The Hartree–Fock weight in MgH₃⁻, from energy moments

MgH₃⁻ is trigonal planar, in the yz plane with one bond along z. It has Mg–H = 1.80 Å. Ĥ is the Coulomb Hamiltonian of 6 electrons (10 more are frozen) in 10 orbitals: 3a₁′² 2e′⁴ of Hartree–Fock (RHF) in aug-cc-pVDZ, and the span of their 7 most occupied MP2 natural virtuals. Its rounded integrals define a finite-basis problem, not the continuum one. Energies are in mEh, with totals counted from E(RHF) = −201.310 Eh. The Fock levels are 3a₁′ −236 (58% on H), 2e′ −158 (67% on H), 2a₂″ 538, 4a₁′ 565, 3e′ 622, 4e′ 675 and 5a₁′ 689. Percentages are uncertified weights of orbitals on sets of like atoms and, below, of vectors in excitations i → a of the RHF determinant (only the largest are listed).

ψ is the lowest of 1574 ¹A₁ states (in C₂v), with energy E₀. Bound w = |⟨Φ|ψ⟩|², for the RHF determinant Φ, from its Lanczos coefficients a_k (diagonal) and b_k, which encode its energy moments, and a sharp floor under the second level. Bounds are rounded outwards. Widths are taken from the printed bounds; other table entries, intermediate steps and diagnostics use unrounded values.

As exceptions, (V/D)², the share of the variance and the share of the slack come from the printed numbers.

The second ¹A₁ level (84% 2e′ → 4a₁′), rounded down, is β = 437. A verified Cholesky factorization of Ĥ − β plus a rank-one term proves that only ψ lies below it (this step needs the whole matrix, and is not timed below). So w is Φ's whole weight below 437. These are the heaviest excitations in ψ, each with the norm V and mean energy D of its part of ĤΦ, and the first-order weight (V/D)² (all uncertified):
excitation | coupling V | energy D | (V/D)² | weight in ψ
3a₁′ 2e′ → 4e′ 5a₁′ | 97 | 1463 | 0.0044 | 0.0067
2e′² → 4e′² | 91 | 1198 | 0.0058 | 0.0064
3a₁′ 2e′ → 4a₁′ 3e′ | 80 | 1267 | 0.0040 | 0.0054
2e′² → 4e′ 5a₁′ | 69 | 1347 | 0.0026 | 0.0039
2e′² → 3e′² | 73 | 1218 | 0.0036 | 0.0037

Their V² make up 55% of the variance, b₁² = 248.33². With a₁ = 0, Cantelli's inequality gives w ≥ 437²/(437² + 248.33²) ≈ 0.755. Next, a₂ = 1125.27, so the Ritz values are 562.635 ∓ √(562.635² + 248.33²) = −52.37 and 1177.64. As E₀ is below the first, averaging (Ĥ − 1177.64)² in Φ gives w ≤ (248.33² + 1177.64²)/1230.01² ≈ 0.958 (Gauss). For the other side, the pivots of the Lanczos matrix minus β start from d₁ = −437, with d₂ = 1125.27 − 437 + 248.33²/437 = 829.4. Closing the chain with a* = β + b₂²/d₂ = 437 + 324.90²/829.4 = 564.3 makes β an eigenvalue, with the levels −60.6, 437 and 1313.2 (Gauss–Radau) and the lowest eigenvector (1, −0.2442, 0.1270). No spectrum with these moments has less weight below β (Chebyshev–Markov–Stieltjes), so w ≥ 1/(1 + 0.2442² + 0.1270²) ≈ 0.929.

Repeating this for 6 steps (6 ms to find a_k and b_k), the lowest levels also enclose E₀ (Lehmann, Ritz). The last column uses the uncertified w = 0.95223:
k | a_k | b_k | d_k | a* | E₀ ≥ | E₀ ≤ | w ≥ | w ≤ | width/(1 − w)
1 | 0 | 248 | −437 | 296 | −141.2 | 0 | 0.755 | 1 | 5.1
2 | 1125 | 325 | 829 | 564 | −60.7 | −52.3 | 0.929 | 0.958 | 0.61
3 | 2059 | 513 | 1494 | 613 | −55.12 | −54.57 | 0.9505 | 0.9529 | 0.050
4 | 2028 | 952 | 1415 | 1078 | −54.83 | −54.72 | 0.95188 | 0.95244 | 0.012
5 | 2404 | 841 | 1325 | 970 | −54.779 | −54.760 | 0.95217 | 0.95230 | 0.0027
6 | 2072 | 1111 | 1101 | 1557 | −54.7728 | −54.7675 | 0.952213 | 0.952253 | 0.00084

At k = 3, 72% of the slack is in the lower bound, whose spectrum puts 0.0051 at 437. The true second level has no weight, and the heaviest excited levels have 0.0045 at 960 (23% 2e′² → 4a₁′ 5a₁′), 0.021 at 1044 (26% 2e′² → 4e′²) and 0.0022 at 1078 (27% 3a₁′ 2e′ → 4a₁′ 4e′), uncertified. Lowering β to 191 or 44 would leave w ≥ 0.9460 or 0.920. Knowing E₀ = −54.77 would give Eckart's w ≥ 437/491.77 ≈ 0.888, and Gordon's w ≤ 1/(1 + (54.77/248.33)²) ≈ 0.954, and then [0.9490, 0.9524] at k = 2, [0.95202, 0.95227] at k = 3 and [0.952190, 0.952239] at k = 4.

Varying Mg–H, with new orbitals each time:
Mg–H | b₁ | a₂ | b₂ | β | w ≥ (Cantelli) | w at k = 2 | w later | heaviest excitation
1.80 Å | 248 | 1125 | 325 | 437 | 0.755 | [0.929, 0.958] | [0.9505, 0.9529] at k = 3 | 0.67% 3a₁′ 2e′ → 4e′ 5a₁′
2.10 Å | 253 | 972 | 333 | 318 | 0.612 | [0.886, 0.944] | [0.9314, 0.9337] at k = 4 | 0.76% 3a₁′ 2e′ → 4a₁′ 3e′
2.40 Å | 250 | 842 | 346 | 218 | 0.432 | [0.815, 0.931] | [0.9067, 0.9086] at k = 5 | 1.6% 3a₁′ 2e′ → 4a₁′ 3e′
2.90 Å | 242 | 669 | 367 | 73 | 0.083 | [0.532, 0.905] | [0.8380, 0.8417] at k = 7 | 3.6% 2e′² → 4a₁′²

So w falls at each step from 1.80 Å to 2.90 Å.